Anharmonic zero-point energy of the sulfonium ion

In dimensionless normal coordinates q ∈ ℝ⁶, without rotational and Coriolis terms, model the sulfonium ion (SMILES [SH3+]) by H = Σωᵢ(pᵢ² + qᵢ²)/2 + V₃ + V₄ + Σqᵢ⁶, with pᵢ = −i∂ᵢ. In cm⁻¹, ω₁ = 2602 (S–H stretch), ω₂ = 2602 (S–H stretch), ω₃ = 2600 (S–H stretch), ω₄ = 1219 (bend), ω₅ = 1219 (bend) and ω₆ = 1063 (bend), and

V₃ = −108q₁³ − 455(q₁²q₃ + q₂²q₃) + 324q₁q₂² − 152q₃³ + 42(q₃q₄² + q₃q₅²) + 95q₃q₆² − 21q₆³,
V₄ = 18(q₁⁴ + q₂⁴) + 33q₁³q₃ + 35q₁²q₂² + 70(q₁²q₃² + q₂²q₃²) − 19(q₁²q₄² + q₂²q₅²) − 39(q₁²q₅² + q₂²q₄²) − 34(q₁²q₆² + q₂²q₆²) − 99q₁q₂²q₃ + 47q₁q₂q₅q₆ + 12q₃⁴ − 23(q₃²q₄² + q₃²q₅²) − 31q₃²q₆² − 1.1(q₄⁴ + q₅⁴) − 2.3q₄²q₅² − 3.6(q₄²q₆² + q₅²q₆²) − 0.58q₆⁴.

These are the leading terms, rounded, of a fit to B3LYP/def2-TZVPP gradients (dropping the other terms can break the symmetry), and the sextic wall is added by hand. Bound the lowest eigenvalue E. All claims are about this model, not about experiment.

Bounds, including any figure marked "at least", are rounded outwards (lower ones down, upper ones up), and the threshold for t is rounded up. Widths and percentages come from the printed numbers.

The wall is needed. Without it, the potential along q = t(0, 0, 0, 0, 0, 1) is 531.5t² − 21t³ − 0.58t⁴, negative beyond t = 17.2, so a wave packet moved out there has arbitrarily low energy.

The harmonic ground state has energy 5652.5, plus ¾(36 + 12 − 2.2 − 0.58) + ¼(35 + 140 − 38 − 78 − 68 − 46 − 31 − 2.3 − 7.2) = 10.04 from V₄ and 11.25 from the wall. So E ≤ 5673.79. At second order, V₃'s mean slopes lower this by 593.5²/5200 + 31.5²/2126 = 68.21, and its three-quantum states by 20.72 (6.63 from q₁²q₃). The result, 5584.86, is no bound.

For polynomials Wᵢ(q), ‖(∂ᵢ + Wᵢ)ψ‖² ≥ 0 says that pᵢ² ≥ ∂ᵢWᵢ − Wᵢ². So E ≥ L if the potential plus Σωᵢ(∂ᵢWᵢ − Wᵢ²)/2 − L is a sum of squares. A semidefinite program finds W and Gram matrices of sizes 36, 26, 14 and 8, which are then made exact and checked. The slack is the distance from L to the best upper bound, 5588.88, relative to the 84.9 by which the harmonic state lies above that.

terms in Wᵢ | coefficients | L | slack | time
linear | 17 | 3187.1 | 2830% | 600 ms
linear, and qᵢ², qᵢ³ | 26 | 4920.0 | 788% | 800 ms
any quadratic (without qᵢ³) | 62 | 4480.4 | 1310% | 700 ms
cubic in qᵢ and one other mode | 102 | 5552.9 | 42% | 800 ms
any cubic | 174 | 5570.7 | 21% | 1.5 s

Ritz's method gives E ≤ 5607.44 with up to 2 quanta (28 states), 5589.09 with up to 4 quanta (210 states), 5588.89 with up to 6 quanta (924 states) and 5588.88 with up to 10 quanta (8008 states).

The last certificate's largest terms are

W₁ ≈ 0.994q₁ − 0.118q₁q₃ − 0.04q₁² + 0.029q₂²
W₂ ≈ 0.997q₂ − 0.12q₂q₃ + 0.091q₁q₂ − 0.006q₂q₄²
W₃ ≈ 0.995q₃ − 0.16 − 0.056q₃² − 0.052q₁²
W₄ ≈ 0.99q₄ + 0.021q₃q₄ − 0.018q₂²q₄ − 0.014q₁²q₄
W₅ ≈ 0.985q₅ − 0.019q₁²q₅ + 0.019q₃q₅ + 0.012q₁q₂q₆
W₆ ≈ 0.978q₆ + 0.046q₃q₆ − 0.021q₆² − 0.021

To first order, −455q₁²q₃ calls for 2·(−455)/7804 = −0.12 as the coefficient of q₁q₃ in W₁; the optimum has −0.12. The dual program is a relaxation: it minimizes the energy over moments of q that obey just these inequalities. The next table gives the fall in L when one Wᵢ alone is kept linear, and uncertified moments for linear W / cubic W / the best Ritz state.

mode | loss | ⟨q⟩ | ⟨q²⟩ | ⟨q⁴⟩
1 (2602) | 97 | −0.004 / −9×10⁻⁵ / −0.0003 | 0.910 / 0.520 / 0.514 | 16.24 / 0.71 / 0.79
2 (2602) | 62 | 0 | 0.957 / 0.519 / 0.514 | 18.17 / 0.70 / 0.79
3 (2600) | 110 | 0.090 / 0.229 / 0.224 | 0.705 / 0.572 / 0.562 | 10.75 / 0.87 / 0.96
4 (1219) | 0.79 | 0 | 0.914 / 0.515 / 0.512 | 16.55 / 0.80 / 0.78
5 (1219) | 0.80 | 0 | 1.077 / 0.515 / 0.512 | 22.86 / 0.80 / 0.78
6 (1063) | 15 | 0.047 / 0.033 / 0.032 | 1.137 / 0.519 / 0.516 | 25.51 / 0.82 / 0.80

Of the first row's slack, the second row (one-mode terms) removes 72%, and the fourth (those and pairs of modes) 98.5%. For this model of the sulfonium ion, 5570.7 ≤ E ≤ 5588.88, a width of 0.33% of E. The harmonic value 5652.5 is too high by at least 63, and the second-order one is not excluded. With the wall raised from 1, the same methods give [5591, 5614] (width 23) at 3 and [5644, 5690] (width 46) at 10.

Gaps and ratios use the printed bounds unless stated. Intermediate decimals and uncertified values are each rounded from full precision. The final lower bound is the row 'any cubic', and needs its whole certificate, not just the terms printed.